Delsarte–Yudin and Cohn–Woo three-point bounds for 33 particles on the sphere S⁶ with the Coulomb repulsion 1/r

N = 33 classical particles lie on the unit sphere in ℝ⁷, and r is the chord between two. The energy E sums 1/r over all 528 pairs, and E₀ is its minimum.

Bounds are rounded outwards (lower ones down, upper ones up). The percentages that pairs and triples leave or close come from the printed bounds.

With t = x·y = 1 − r²/2, a pair has f(t) = 1/(2 − 2t)^(1/2). The zonal polynomials of S⁶ are P₁ = t, P₂ = (7t² − 1)/6, P₃ = (3t³ − t)/2, P₄ = (33t⁴ − 18t² + 1)/16, … By the addition theorem, each structure factor S_k = 1 + (2/33) Σ_pairs P_k(t) is a sum of squares. For h = Σ c_k P_k,
E = 544.5 c₀ − 16.5 h(1) + Σ_pairs (f − h) + 16.5 Σ_(k≥1) c_k S_k,
so E₀ ≥ 544.5 c₀ − 16.5 h(1) if h ≤ f and c₁, c₂, … ≥ 0.

Where should h touch f? The uniform moments are ⟨t^j⟩ = 0, 1/7, 0, 1/21, … If S₁ to S_m vanished, a particle's 32 partners would have Σ t^j = 33⟨t^j⟩ − 1 = −1, 26/7, −1, 4/7, … up to j = m. Rule m, the Gauss or Radau quadrature for these sums, puts w partners at each root t of a polynomial. As f's derivatives are nonnegative, its Hermite interpolant there is an h ≤ f. Each has c_k ≥ 0, and proves E₀ ≥ 16.5 Σ w f. The last column is the rule's own 1 + Σ w P_(m+1)(t), which no real configuration can make negative. All entries are calculated from the unrounded t and w.
m | polynomial | t (w) | f(t) | lower bound | S_(m+1)
1 | 32t + 1 | −1/32 (32) | 0.6963 | 367.6 | −4.3
2 | (t + 1)(217t − 19) | −1 (3.5), 0.088 (28.5) | 0.5000, 0.7403 | 376.99 | −3.7
3 | 175t² + 42t − 19 | −0.471 (11.95), 0.231 (20.05) | 0.5831, 0.8062 | 381.669 | 0.15
At m = 4 the rule needs w = −0.18 at t = −1. Rule 3 has S₅ = 2.2, S₆ = 1.5, S₇ = 0.20, S₈ = 0.81, S₉ = 1.3, and nothing negative up to k = 16, so by duality those degrees add nothing.

For an explicit h of degree 3, round the nodes to −0.45, −0.45, 0.25, 0.25 (doubled where h is tangent). Calculated unrounded and shown to 6 decimals, f's divided differences are
order 0: 0.58722, 0.58722, 0.816497, 0.816497
order 1: 0.20249, 0.327538, 0.544331
order 2: 0.17864, 0.309705
order 3: 0.187236
h = 0.58722 + 0.20249(t + 0.45) + 0.17864(t + 0.45)² + 0.187236(t + 0.45)²(t − 0.25)
= 0.705036 + 0.359053t + 0.300343t² + 0.187236t³
= 0.747943 + 0.421465 P₁ + 0.257437 P₂ + 0.124824 P₃.
Here f − h = (t + 0.45)²(t − 0.25)² f⁽⁴⁾(ξ)/24 ≥ 0, h(1) = 1.55167 and E₀ ≥ 381.65.

Could real particles follow rule 3? Call its shells A, B. The polynomials ℓ_a = Σ ℓ_ak P_k that are 1 on shell a and 0 on the others are 0.3289 − 1.4258 P₁, 0.6711 + 1.4258 P₁. Sums of their products would be uniform averages, so a pair in shell c, at t, would carry 33 Σ ℓ_ak ℓ_bk P_k(t)/n_k − ℓ_a(1)δ_bc − ℓ_b(1)δ_ac triangles with the other sides a and b, where n_k = 1, 7 counts harmonics. The table uses the unrounded t and ℓ.
ab on c | Gram determinant | count
AA on A | 0.127 | 1.253
AB on A | 0.606 | 9.698
BB on A | 0.622 | 10.351
AA on B | 0.606 | 5.781
AB on B | 0.622 | 6.17
BB on B | 0.865 | 12.879
The counts aren't all integers. About one particle, each of its B partners would see others at azimuthal cosines −0.553 (×6.17), 0.187 (×12.879), so (from the unrounded values) their structure factors on S⁵ would start 0, 0, 0.06, 0.78, 2.23, 0.99.

For three distinct particles x, y, z let u = x·y, v = x·z, p = y·z − uv and q = (1 − u²)(1 − v²). The zonal polynomials of the azimuths about x become Q₀ = 1, Q₁ = p, Q₂ = (6p² − q)/5, Q₃ = (8p³ − 3pq)/5, Q₄ = (80p⁴ − 48p²q + 3q²)/35, Q₅ = (24p⁵ − 20p³q + 3pq²)/7, … Averaged over triples, M_k[i, j] = 31⟨u^i v^j Q_k⟩ + ⟨u^(i+j) (1 − u²)^k⟩ is positive semidefinite, by the same addition theorem, and the Gram determinant requires q ≥ p². A semidefinite program adds this up to total degree D, and interval arithmetic verifies its bound.
D | moments | nearest shells t (w) with w > 0.06, uncertified | lower bound | seconds
6 | 22 | −0.47 (12), 0.23 (20) | no gain | 0.3
8 | 40 | −0.47 (12), 0.23 (20) | no gain | 0.4
10 | 66 | −0.47 (12), 0.23 (20) | no gain | 0.8
12 | 101 | −0.47 (12), 0.23 (20) | no gain | 1.6

The best of 1000 numerical descents has, numerically, 2 kinds of site (24 + 9). Its pairs lie at t = −0.571 (×36), −1/2 (×18), −0.463 (×72), −0.405 (×72), 0.190 (×108), 0.232 (×144), 0.239 (×36), 1/4 (×18), 0.356 (×24), where f = 0.5642, 0.5774, 0.5846, 0.5966, 0.7858, 0.8067, 0.8105, 0.8165, 0.8813 (at the unrounded t). Its verified energy gives 381.669 ≤ E₀ ≤ 381.800. Random positions average 402.29, so the correlation energy (the amount that the upper bound saves) is 20.49. Pairs alone leave 0.64% of the correlation energy. Triples close 0% of that at D = 6, 0% at D = 8, 0% at D = 10 and 0% at D = 12, leaving 0.64%.